Two strictly correlated electrons in a nanocrystal of 11 cubes

In continuous space, the density ρ is constant on unit cubes, listed with their lowest corners: A (0,1,0) 0.1, B (0,1,1) 0.2, C (2,1,1) 0.2, D (1,0,2) 0.1, E (0,1,2) 0.2, F (1,1,2) 0.3, G (2,1,2) 0.2, H (0,2,2) 0.1, J (1,2,2) 0.3, K (2,2,2) 0.2, L (3,2,2) 0.1. Pairs at distance d repel with w = 1/√(d² + 1). V is the least mean repulsion of any plan, a joint distribution of the 2 positions with density ρ.

Bounds on V are rounded outwards (lower ones down, upper ones up), and the constant κ is rounded up. Gaps come from the printed numbers.

With ∫rρ = (3.2, 3.6, 4.4) and ∫r²ρ = 24.60, the mean d² of a pair is at most 2(24.60 − 42.56/2) = 6.64, which would need a fixed centre of mass. As w is falling and convex in d², V ≥ 0.361.

A plan on cell centres becomes a continuous one, with the same distances, when all particles slide together across their cells. This one gives V ≤ 0.448:
probability | cells | d² | repulsion, rounded
0.1 | AF | 5 | 0.408
0.2 | BG | 5 | 0.408
0.2 | CJ | 3 | 0.500
0.1 | DJ | 4 | 0.447
0.2 | EK | 5 | 0.408
0.1 | FH | 2 | 0.577
0.1 | FL | 5 | 0.408

For a lower bound, take any plan and round each coordinate up or down at random, independently and without bias, to a mesh of spacing h. That adds a variance of h²/6 on average, so if w″ ≤ κ the repulsion rises by at most κh²/6 for each pair and axis, or κh²/2 in all. Here w″ peaks at d² = 1.5, and κ = 0.203 suffices. Whatever the plan, each cell's weight goes equally to its corners, giving node occupations m. So for any potential u on the nodes, the rounded plan costs at least the mesh bound, Σmu + min(repulsion − Σu), minimized over all their configurations. For h = 1, with an optimal u rounded:
y = 1, z = 0, x = 0, 1: m = 0.0125, 0.0125; u = 0, 0.034
y = 2, z = 0, x = 0, 1: m = 0.0125, 0.0125; u = 0.013, 0.047
y = 1, z = 1, x = 0, 1, 2, 3: m = 0.0375, 0.0375, 0.025, 0.025; u = 0.062, 0.123, 0.141, 0.079
y = 2, z = 1, x = 0, 1, 2, 3: m = 0.0375, 0.0375, 0.025, 0.025; u = 0.079, 0.145, 0.162, 0.096
y = 0, z = 2, x = 1, 2: m = 0.0125, 0.0125; u = 0.092, 0.107
y = 1, z = 2, x = 0, 1, 2, 3: m = 0.05, 0.1, 0.1, 0.05; u = 0.092, 0.186, 0.216, 0.141
y = 2, z = 2, x = 0, 1, 2, 3, 4: m = 0.0625, 0.1375, 0.15, 0.0875, 0.0125; u = 0.107, 0.22, 0.269, 0.162, 0.049
y = 3, z = 2, x = 0, 1, 2, 3, 4: m = 0.0125, 0.05, 0.0625, 0.0375, 0.0125; u = 0.07, 0.145, 0.162, 0.1, 0.034
y = 0, z = 3, x = 1, 2: m = 0.0125, 0.0125; u = 0.062, 0.092
y = 1, z = 3, x = 0, 1, 2, 3: m = 0.025, 0.075, 0.075, 0.025; u = 0.062, 0.168, 0.186, 0.111
y = 2, z = 3, x = 0, 1, 2, 3, 4: m = 0.0375, 0.1125, 0.125, 0.0625, 0.0125; u = 0.092, 0.19, 0.207, 0.141, 0.034
y = 3, z = 3, x = 0, 1, 2, 3, 4: m = 0.0125, 0.05, 0.0625, 0.0375, 0.0125; u = 0.053, 0.115, 0.145, 0.083, 0.021
Rounded down, Σmu is 0.3088 and the minimum is 0.0469, with particles at (0, 1, 1) and (2, 2, 2).

Finer meshes, with upper bounds from sliding plans across cells of side h (the best of which stands for V in gap/V), give
h | nodes | mesh bound | κh²/2, rounded up | V ≥ | V ≤ | gap/V | time
1 | 44 | 0.355 | 0.102 | 0.253 | 0.448 | 49% | 0.02 s
1/2 | 195 | 0.381 | 0.026 | 0.355 | 0.404 | 12% | 0.07 s
1/3 | 520 | 0.3870 | 0.0113 | 0.3757 | 0.3968 | 5.3% | 0.4 s
1/4 | 1085 | 0.3890 | 0.0064 | 0.3826 | 0.3945 | 3.0% | 1 s

Averages over the finest plan (uncertified):
one electron in | its partner's position | distance
A, around (0.5, 1.5, 0.5) | (1.7, 1.8, 2.7) | 2.6
B, around (0.5, 1.5, 1.5) | (2.3, 2.0, 2.7) | 2.4
C, around (2.5, 1.5, 1.5) | (0.9, 2.0, 2.8) | 2.2
D, around (1.5, 0.5, 2.5) | (1.7, 2.6, 2.3) | 2.2
E, around (0.5, 1.5, 2.5) | (2.6, 2.1, 2.1) | 2.4
F, around (1.5, 1.5, 2.5) | (2.0, 2.3, 1.8) | 2.3
G, around (2.5, 1.5, 2.5) | (0.5, 2.0, 2.0) | 2.4
H, around (0.5, 2.5, 2.5) | (2.3, 1.3, 2.2) | 2.3
J, around (1.5, 2.5, 2.5) | (1.7, 1.0, 1.9) | 2.2
K, around (2.5, 2.5, 2.5) | (0.7, 1.3, 2.1) | 2.4
L, around (3.5, 2.5, 2.5) | (1.2, 1.6, 2.3) | 2.5